Free energy of the spin-½ transverse-field Ising ferromagnet on the bilayer trellis lattice at T = 3

The infinite bilayer trellis lattice has sites A, B, C and D in each cell (x,y). The bonds are A–A(1,0), A–B, A–C, A–C(−1,0), A–C(0,−1), B–B(1,0), B–D, B–D(−1,0), B–D(0,−1), C–C(1,0), C–D, D–D(1,0) and their translates, where a bare letter means cell 0. Each site has Pauli matrices X, Y, Z, and H is the sum of −XᵢXⱼ over bonds and −Zᵢ over sites. Bound f = −T ln tr e^(−H/T) per site.

Bounds are rounded outwards (lower ones down, upper ones up). Gaps and their scale Δ come from the printed numbers, and Δ is rounded up.

Cover the lattice with copies of a tile of N sites. The product of their Gibbs states gives Nf ≤ −T ln tr e^(−H_tile/T) + ⟨cut bonds⟩ (Gibbs–Bogoliubov).

The tile 1 = A, 2 = B, 3 = C, 4 = D has these levels.
even number of ↓: the characteristic polynomial has the factor E⁴ − 32E² + 128, and the levels are −5.226, −2.165, 0 (×4), 2.165, 5.226
odd number of ↓: −2 − 2√2, −2 (×2), 2 − 2√2, −2 + 2√2, 2 (×2), 2 + 2√2
With them unrounded, the trace is e^(1.74) + e^(1.61) + e^(0.72) + 2e^(2/3) + e^(0.28) + … ≈ 24.627, and the cut bonds average zero, so f ≤ −2.4028.

These are the bounds from the most compact tiles found, with times that leave out that search.
N | bonds kept | f ≤ | time
4 | 4 of 12 | −2.4028 | <0.01 s
8 | 14 of 24 | −2.5964 | 0.02 s

Now order the sites by y, then x, then letter. Give each a shield, a few earlier sites, and let h be its bonds to earlier sites plus its field. By strong subadditivity, f is at least the mean over sites of ⟨h⟩ − T[S(site and shield) − S(shield)]. Each term alone is at least −T ln λmax(R), where R is e^(−h/T) traced over the site.
A has the earlier neighbours C(−1,0), A(−1,0), C(0,−1), and R has eigenvalues 2.226 (×6), 3.218 (×2). Its shield then grows by D(−1,0).
B has the earlier neighbours A, D(−1,0), B(−1,0), D(0,−1), and R has eigenvalues 2.112 (×6), 2.582 (×8), 4.206 (×2).
C has the earlier neighbours A, C(−1,0), and R has eigenvalues 2.112 (×2), 2.582 (×2). Its shield then grows by B, C(1,−1).
D has the earlier neighbours C, B, D(−1,0), and R has eigenvalues 2.226 (×6), 3.218 (×2). Its shield then grows by D(1,−1).
So −(3/4) ln(3.218 × 4.206 × 2.582 × 3.218) gives f ≥ −3.55. The Markov entropy decomposition instead minimizes that mean over density matrices that agree wherever their images under H's symmetries overlap, with shields grown to k sites. Its gap to the best tiling's f ≤ −2.5964 is given relative to Δ = 1.17, the most that the best lower bound lets f lie below −T ln 2.
k | unknown averages | f ≥ | gap/Δ | time
2 | 262 | −3.3318 | 63% | 1 s
3 | 282 | −3.2714 | 58% | 1 s
4 | 726 | −3.2490 | 56% | 4 s

These are some uncertified averages in the density matrices that attain those bounds.
average | k = 2 | k = 3 | k = 4
⟨XX⟩ on A, A(1,0) | 0.691 | 0.749 | 0.767
⟨XX⟩ on A, B | 0.782 | 0.764 | 0.775
⟨XX⟩ on A, C | 0.781 | 0.750 | 0.738
⟨XX⟩ on A, C(0,−1) | 0.782 | 0.785 | 0.782
⟨Z⟩ on A | 0.177 | 0.185 | 0.182
⟨XX⟩ on C(−1,0), C(0,−1) | 0.965 | 0.861 | 0.760
⟨XX⟩ on A(−1,0), C(0,−1) | 0.792 | 0.873 | 0.933
⟨XX⟩ on A, D(−1,0) | 0.965 | 0.772 | 0.744
⟨XX⟩ on A, B(−1,0) | 0.792 | 0.948 | 0.954

With translations as the only lattice symmetry, k = 2 gives −3.3617. For comparison, the high-temperature series −T ln 2 − 2T⁻¹ − T⁻² − (17/12)T⁻³ is no bound. It is set beside the bounds on f here.
T | k = 2 ≥ | tiles ≤ | series
12 | −8.597 | −8.435 | −8.492
6 | −4.759 | −4.402 | −4.527
3 | −3.332 | −2.596 | −2.910
3/2 | −3.093 | −2.054 | −3.237
3/4 | −3.084 | −1.962 | −8.322